Ground-state bootstrap of three planar rotors with cosine coupling

The angles φⱼ have period 2π, and nⱼ = −i ∂/∂φⱼ has no cut-off. H = n₁² + n₂² + n₃² + V, with
  V = cos 2φ₁ − 4 cos(φ₁ + φ₃) − 2 cos(φ₁ − φ₂) + cos 2φ₂ + cos 2φ₃.
Bound the ground energy E₀ on both sides.

Bounds are rounded outwards (lower ones down, upper ones up). Gaps and growth factors come from the printed numbers.

The ground state is invariant under (φ₁, φ₂, φ₃) → (−φ₁, −φ₂, −φ₃) and (φ₁, φ₂, φ₃) → (φ₁ + π, φ₂ + π, φ₃ + π). For an angle θ, write i[H, θ] = 2κm with [θ, m] = i, and V′ = i[m, V]. The stationarity of m sin tθ is the recursion 2κt⟨m cos tθ m⟩ = ⟨V′ sin tθ⟩ − ½κt³⟨cos tθ⟩. For instance, at t = 1:
  θ = 2φ₁: κ = 4, m = 0.5n₁, V′ = −sin 2φ₁ + 2 sin(φ₁ + φ₃) + sin(φ₁ − φ₂)
    ⟨m cos θ m⟩ = (−1 − 4⟨cos 2φ₁⟩ + ⟨cos(φ₁ + φ₂)⟩ + 2⟨cos(φ₁ − φ₃)⟩ + ⟨cos 4φ₁⟩ − 2⟨cos(3φ₁ + φ₃)⟩ − ⟨cos(3φ₁ − φ₂)⟩)/16
  θ = φ₁ + φ₃: κ = 2, m = 0.5n₁ + 0.5n₃, V′ = −sin 2φ₁ + 4 sin(φ₁ + φ₃) + sin(φ₁ − φ₂) − sin 2φ₃
    ⟨m cos θ m⟩ = 0.5 − 0.25⟨cos(φ₁ + φ₃)⟩ − 0.25⟨cos(φ₁ − φ₃)⟩ + 0.125⟨cos(φ₂ + φ₃)⟩ + 0.125⟨cos(3φ₁ + φ₃)⟩ − 0.5⟨cos(2φ₁ + 2φ₃)⟩ − 0.125⟨cos(2φ₁ − φ₂ + φ₃)⟩ + 0.125⟨cos(φ₁ + 3φ₃)⟩
  θ = φ₁ − φ₂: κ = 2, m = 0.5n₁ − 0.5n₂, V′ = −sin 2φ₁ + 2 sin(φ₁ + φ₃) + 2 sin(φ₁ − φ₂) + sin 2φ₂
    ⟨m cos θ m⟩ = 0.25 − 0.25⟨cos(φ₁ + φ₂)⟩ − 0.25⟨cos(φ₁ − φ₂)⟩ + 0.25⟨cos(φ₂ + φ₃)⟩ + 0.125⟨cos(3φ₁ − φ₂)⟩ − 0.25⟨cos(2φ₁ − φ₂ + φ₃)⟩ − 0.25⟨cos(2φ₁ − 2φ₂)⟩ + 0.125⟨cos(φ₁ − 3φ₂)⟩

For a real periodic F, H is the local energy ε = (H exp F)/exp F plus a positive form in the operators ∂ⱼ − ∂ⱼF. Take
  F = −0.2 cos 2φ₁ + 0.6 cos(φ₁ + φ₃) + 0.3 cos(φ₁ − φ₂) − 0.2 cos 2φ₂ − 0.2 cos 2φ₃
  ∂₁F = 0.4 sin 2φ₁ − 0.6 sin(φ₁ + φ₃) − 0.3 sin(φ₁ − φ₂)
  ∂₂F = 0.3 sin(φ₁ − φ₂) + 0.4 sin 2φ₂
  ∂₃F = −0.6 sin(φ₁ + φ₃) + 0.4 sin 2φ₃
  ε = −0.69 + 0.2 cos 2φ₁ + 0.24 cos(φ₁ + φ₂) − 2.8 cos(φ₁ + φ₃) + 0.48 cos(φ₁ − φ₃) − 1.4 cos(φ₁ − φ₂) + 0.2 cos 2φ₂ − 0.18 cos(φ₂ + φ₃) + 0.2 cos 2φ₃ + 0.08 cos 4φ₁ − 0.24 cos(3φ₁ + φ₃) − 0.12 cos(3φ₁ − φ₂) + 0.36 cos(2φ₁ + 2φ₃) + 0.18 cos(2φ₁ − φ₂ + φ₃) + 0.09 cos(2φ₁ − 2φ₂) − 0.24 cos(φ₁ + 3φ₃) − 0.12 cos(φ₁ − 3φ₂) + 0.08 cos 4φ₂ + 0.08 cos 4φ₃
A sum of squares proves ε ≥ −5, so E₀ ≥ −5.

At level L, an operator O combines products of up to L of V's exponentials, and of up to L − 1 with one nⱼ. Every state has ⟨O†O⟩ ≥ 0, and the ground state is stationary and has ⟨O†[H, O]⟩ ≥ 0 too. The least and greatest ⟨H⟩ that they allow bound E₀, by exactly checked semidefinite duals. The gap is from the lower bound to the best trial energy, relative to the energy gained from V, −E₀ ≈ 3.86.

L | operators | lower, from ⟨O†O⟩ alone | lower | upper | gap | seconds
1 | 14 | −4.47 | −4.35 | none | 0.13 | 0.1
2 | 86 | −3.897 | −3.876 | −0.37 | 0.0054 | 31

Trial states give E₀ ≤ −3.65 (a product state) and E₀ ≤ −3.855 (all |nⱼ| ≤ 9). With constraints left out at level 2:

restriction | lower | distance from the best trial energy grows by
only multiples of one term's angle | −3.908 | ×2.5
no product of two exponentials | −3.941 | ×4.1
no new operator uses φ₁ + φ₃ | −3.914 | ×2.8

The constraints bound other means too. The last two columns are uncertified.

mean of | certified at level 2, with ⟨H⟩ ≤ the trial energy | an optimum of ⟨O†O⟩ ≥ 0 at level 1 | product state
cos(φ₁ − φ₂) | [0.701, 0.741] | 0.74 | 0.71
cos(φ₁ + φ₃) | [0.773, 0.789] | 0.79 | 0.74
cos 2φ₁ | [−0.531, −0.484] | −0.50 | −0.58
cos 2φ₂ | [−0.448, −0.404] | −0.48 | −0.46

Second-order perturbation theory gives −5.38, which is provably too low. The harmonic approximation min V + ½Σω, with min V ≈ −9 and ω ≈ 2.83, 3.62, 5.19, gives −3.18, which is provably too high.